Error bounds on the spin population of Mg in MgS⁺

MgS⁺ has a bond of 2.26 Å, with z pointing from Mg to S. Ĥ is the Coulomb Hamiltonian of 7 electrons (20 more are frozen) in 8 orbitals: 7σ² 8σ² 3π³ of Hartree–Fock (ROHF) in cc-pVTZ, and the 4 virtual combinations closest to the ANO-RCC-MB space. Its rounded integrals define a finite-basis problem, not the continuum one. Energies are in mEh, with totals counted from E(ROHF) = −596.903 Eh. The spin-averaged Fock levels are 7σ −1050 (86% on S), 8σ −591 (81% on S), 3π −546/−380, 9σ −250 (91% on Mg), 4π −123/−122 and 10σ 20 (76% on Mg). Percentages are uncertified weights of orbitals on atoms and, below, of vectors in excitations i → a of the ROHF determinant (only the largest are listed).

ψ is the lowest of 588 ²B₂ states (in C₂v), and A is the spin population of Mg, n↑ − n↓ on that atom for the largest S_z. Operators are projected on these states. Atomic orbitals are the valence ANO-RCC-MB functions, projected on the active orbitals and Löwdin-orthogonalized. Enclose ⟨A⟩ in ψ from the means E, a and standard deviations σ, Δ of Ĥ, A in trial states φ: configuration interaction truncated by excitation rank. A sharp floor under the second level may be used. Bounds are rounded outwards. Widths are taken from the printed bounds; other table entries, intermediate steps and diagnostics use unrounded values.

As an exception, ratios quoted in the text come from the printed numbers. Bounds on sin θ are rounded up, and the worst-case cos θ down.

The one-electron matrix of n↑ has the rounded eigenvalues 0 (×4), 1 (×4). Filling the unrounded ones from either end with 4 up spins and 3 down spins gives A₋ = −3 ≤ A ≤ A₊ = 4. The determinant's Δ² = 0.488² is 34% 3π → 4π, 28% 7σ → 10σ and 19% 8σ → 9σ, and its σ² = 117² is 15% 8σ 3π → 9σ 4π, 11% 8σ 3π → 4π 10σ and 8.7% 8σ² → 9σ². The second ²B₂ level (88% 8σ → 9σ), rounded down, is β = 107. A verified Cholesky factorization of Ĥ − β plus a rank-one term proves that only ψ lies below it (this step needs the whole matrix, and is not timed below).

Write ψ = φ cos θ + χ sin θ, with χ ⊥ φ. Any admixture of levels above β adds to the spread of φ's energy, so (Temple, Eckart) tan θ ≤ σ/(β − E), which for CIS is 116.3/(107 + 1.0): at worst, sin θ = 0.733 and cos θ = 0.6802. If B ⪰ 0 has mean b in φ, Cauchy–Schwarz gives ⟨B⟩ ≥ ⟨ψ|B|φ⟩²/b ≥ (b cos θ − Δ sin θ)²/b for a positive bracket (Weinhold). Here a = −0.010 and Δ = 0.4531. For B = A + 3 the bracket is 2.990×0.6802 − 0.4531×0.733 = 1.702, so ⟨A⟩ ≥ −3 + 1.702²/2.990 ≈ −2.04. For B = 4 − A the bracket is 4.010×0.6802 − 0.4531×0.733 = 2.395, so ⟨A⟩ ≤ 4 − 2.395²/4.010 ≈ 2.57.

The same steps for each trial state, with the milliseconds taken to find it, give:
φ | dimension | ms | E | σ | a | Δ | sin θ ≤ | lower | upper
ROHF | 1 | <0.1 | 0.0 | 117 | 0.043 | 0.488 | 0.738 | −2.06 | 2.65
CIS | 12 | 0.3 | −1.0 | 116 | −0.010 | 0.453 | 0.733 | −2.04 | 2.57
CISD | 78 | 1 | −18.8 | 38.9 | −0.019 | 0.510 | 0.296 | −0.57 | 0.62
CISDT | 248 | 5 | −19.8 | 9.25 | −0.020 | 0.508 | 0.0728 | −0.11 | 0.08
CISDTQ | 460 | 22 | −19.9 | 4.08 | −0.020 | 0.508 | 0.0322 | −0.057 | 0.017
CISDTQ5 | 566 | 39 | −19.9 | 0.586 | −0.0204 | 0.508 | 0.00462 | −0.0252 | −0.0155
CISDTQ56 | 587 | 54 | −19.9 | 0.0179 | −0.02036 | 0.508 | 0.000141 | −0.02051 | −0.02022

The ROHF value, 0.042911, is first excluded by CISDTQ, and CISDTQ56 proves that correlation in this space lowers ⟨A⟩ by 0.06313 to 0.06343. ⟨A⟩ is negative, as CISDTQ5 is the first to prove, which no single ROHF determinant can reproduce. The width at CISDTQ56 is 0.46% of 0.0633, the distance from ROHF's 0.0429 to the uncertified true −0.0204.

Diagonalization (uncertified) gives E₀ = −19.87 and ⟨A⟩ = −0.020363, and locates the slack. For some of the trial states, the table compares the bound on sin θ that an exact E₀ would allow with the true value, and then shows what the error χ is made of and how much it changes ⟨A⟩:
φ | E − E₀ | Eckart's √((E − E₀)/(β − E₀)) | true sin θ | χ | unsigned cosine of χ and (A − a)φ | linear term, sin 2θ ⟨χ, Aφ⟩ | ⟨A⟩ − a
CIS | 19 | 0.39 | 0.20 | 77% doubles | 0.057 | −0.010 | −0.010
CISD | 1.1 | 0.092 | 0.033 | 79% triples | 0.053 | −0.0018 | −0.0015
CISDT | 0.044 | 0.019 | 0.0051 | 84% quadruples | 0.0056 | −2.9×10⁻⁵ | −2.3×10⁻⁵
CISDTQ | 0.0061 | 0.0070 | 0.0016 | 91% 5-fold excitations | 0.0057 | 9.2×10⁻⁶ | 1.1×10⁻⁵
CISDTQ5 | 8.2×10⁻⁵ | 0.00081 | 0.00014 | 95% 6-fold excitations | 0.00044 | 6.5×10⁻⁸ | 8.2×10⁻⁸

At CISD, the bound on sin θ is 9.0 times the truth: it allows for an error only 127 above E₀, while the root-mean-square excitation is 1160. For CISD, (A − a)φ is 97% singles and χ mainly triples, and taking the two as parallel overstates the linear term 19-fold.

With CISDTQ56's sin θ ≤ 0.000141, other observables are bounded too:
observable | range | ROHF | a | Δ | lower | upper
valence population of Mg, the number of electrons in its atomic orbitals | [0, 7] | 0.8172 | 0.93033 | 0.708 | 0.93013 | 0.93054
dipole moment μ_z, Σqz over all charges q, about the centre of nuclear charge (in D) | [−18.6, 67.3] | −10.0292 | −8.6555 | 6.43 | −8.6573 | −8.6536

Varying Mg–S, with new orbitals, CISDTQ56 gives:
Mg–S | β − E | σ | sin θ ≤ | range | a | Δ | lower | upper
2.00 Å | 151 | 0.0160 | 0.000107 | [−3, 4] | 0.02245 | 0.533 | 0.02233 | 0.02257
2.26 Å | 127 | 0.0179 | 0.000141 | [−3, 4] | −0.02036 | 0.508 | −0.02051 | −0.02022
2.60 Å | 98 | 0.0111 | 0.000114 | [−3, 4] | −0.09473 | 0.461 | −0.09484 | −0.09462
3.10 Å | 68 | 0.000269 | 3.97×10⁻⁶ | [−3, 4] | −0.2196266 | 0.338 | −0.2196294 | −0.2196239
3.60 Å | 56 | 0.000456 | 8.18×10⁻⁶ | [−3, 4] | −0.2914146 | 0.213 | −0.2914182 | −0.2914111

So ⟨A⟩ falls at each step from 2.00 Å to 3.60 Å, and it has opposite signs at 2.00 Å and 2.26 Å.